Casimir bounds for spins 1/2 on a tetrahedron with a site inserted in each edge

All 10 sites have spin s = 1/2. H = Σ J Sᵢ·Sⱼ over 12 bonds:
J = 1 on 1–5, 1–6, 1–7, 2–5, 2–8, 2–9, 3–6, 3–8, 3–10, 4–7, 4–9, 4–10
Bound E₀, the lowest of its 1024 energies, by splitting H into solvable pieces.

Bounds are rounded outwards (lower ones down, upper ones up). Gaps, the slack and its shares come from the printed numbers.

If H is a sum of pieces, E₀ is at least the sum of their lowest eigenvalues. S(A) sums the spins on the sites A, so S(A)² = Σ s(s+1) + 2Σ Sᵢ·Sⱼ. Two such spins of sizes a and b, coupled to c (written a ⊗ b → c), have S(A)·S(B) = [c(c+1) − a(a+1) − b(b+1)]/2. Images are under the 24 symmetries generated by (3 4)(6 7)(8 9), (2 3)(5 6)(9 10) and (1 2)(6 8)(7 9).

Minimizing each bond, E₀ ≥ −12×(1/2)×(1/2 + 1) = −9. That would need S₁·S(5,6,7) = −3×0.75 = −2.25, below its minimum −1.25.

A star is a site with some of its neighbours. A linear program shares the couplings among stars:
  S₁·S(5,6,7) ≥ −(1/2)×(3/2 + 1) = −1.25; likewise S₂·S(5,8,9), S₃·S(6,8,10) and S₄·S(7,9,10)
So E₀ ≥ −4×1.25 = −5.

Any state's mean energy bounds E₀ from above. A collinear state with 5…10 down satisfies every bond and gives −12×0.25 = −3. In a coupled state Sᵢ acts as gᵢS(A) (projection theorem), with g = 1 at first. Joining A to B adds the energy K times the product S(A)·S(B), where K = Σ J gᵢgⱼ over the bonds between them:
  Align S(2,4) to 1: g = 1/2.
  Align S(5,7) to 1: g = 1/2.
  Align S(6,8,10) to 3/2: g = 1/3.
  S₃ with S(6,8,10), 1/2 ⊗ 3/2 → 1: product (2 − 0.75 − 3.75)/2 = −1.25, K = 3×1×(1/3) = 1, energy −1.25; g scales by (0.75 − 1.25)/2 = −1/4 and 5/4.
  S(3,6,8,10) with S(5,7), 1 ⊗ 1 → 2: product (6 − 2 − 2)/2 = 1, K = 0, energy 0; g scales by 1/2 and 1/2.
  S₁ with S(3,5,6,7,8,10), 1/2 ⊗ 2 → 3/2: product (3.75 − 0.75 − 6)/2 = −1.5, K = 2×1×(1/4) + 1×(5/24) = 17/24, energy −1.0625; g scales by (0.75 − 1.5)/3.75 = −1/5 and 6/5.
  S(1,3,5,6,7,8,10) with S₉, 3/2 ⊗ 1/2 → 2: product (6 − 3.75 − 0.75)/2 = 0.75, K = 0, energy 0; g scales by (3.75 + 0.75)/6 = 3/4 and 1/4.
  S(1,3,5…10) with S(2,4), 2 ⊗ 1 → 1: product (2 − 6 − 2)/2 = −3, K = 2×1×(9/40)×(1/2) + 2×1×(3/16)×(1/2) + 2×1×(1/4)×(1/2) = 0.6625, energy −1.9875.
So E₀ ≤ −1.25 − 1.0625 − 1.9875 = −4.3, with S = 1.

method | certified E₀ | relative gap to −4.7258
12 bonds | ≥ −9.0000 | 90%
+ 22 stars | ≥ −5.0000 | 5.8%
+ mixtures of S(A)², S(B)², S(A)·S(B) (<0.1 s) | ≥ −5.0000 | 5.8%
SDP, ⟨O†O⟩ ≥ 0 for O linear in the spins (5 moments, <0.1 s) | ≥ −9.0001 | 90%
SDP, O quadratic (42 moments, <0.1 s) | ≥ −4.7674 | 0.88%
collinear | ≤ −3.0000 | 37%
coupled | ≤ −4.3000 | 9.0%
diagonalization (blocks ≤ 90, <0.1 s) | −4.7259 to −4.7258 | 0

Uncertified ⟨Sᵢ·Sⱼ⟩, averaged over images, in the ground state (coupled state in brackets): −0.394 (−0.358) on 1–5. The last split's slack, −4.7258 + 5 = 0.2742, divides among its pieces by how far their means in that state (from unrounded correlations) exceed their minima:
piece | mean | minimum | share with images
S₁·S(5,6,7) | −1.1815 | −1.25 | 100%

Diagonalization finds S = 1 for the ground state. It puts other total spins, led by 0, above −3.8826, so at least 0.8432 higher.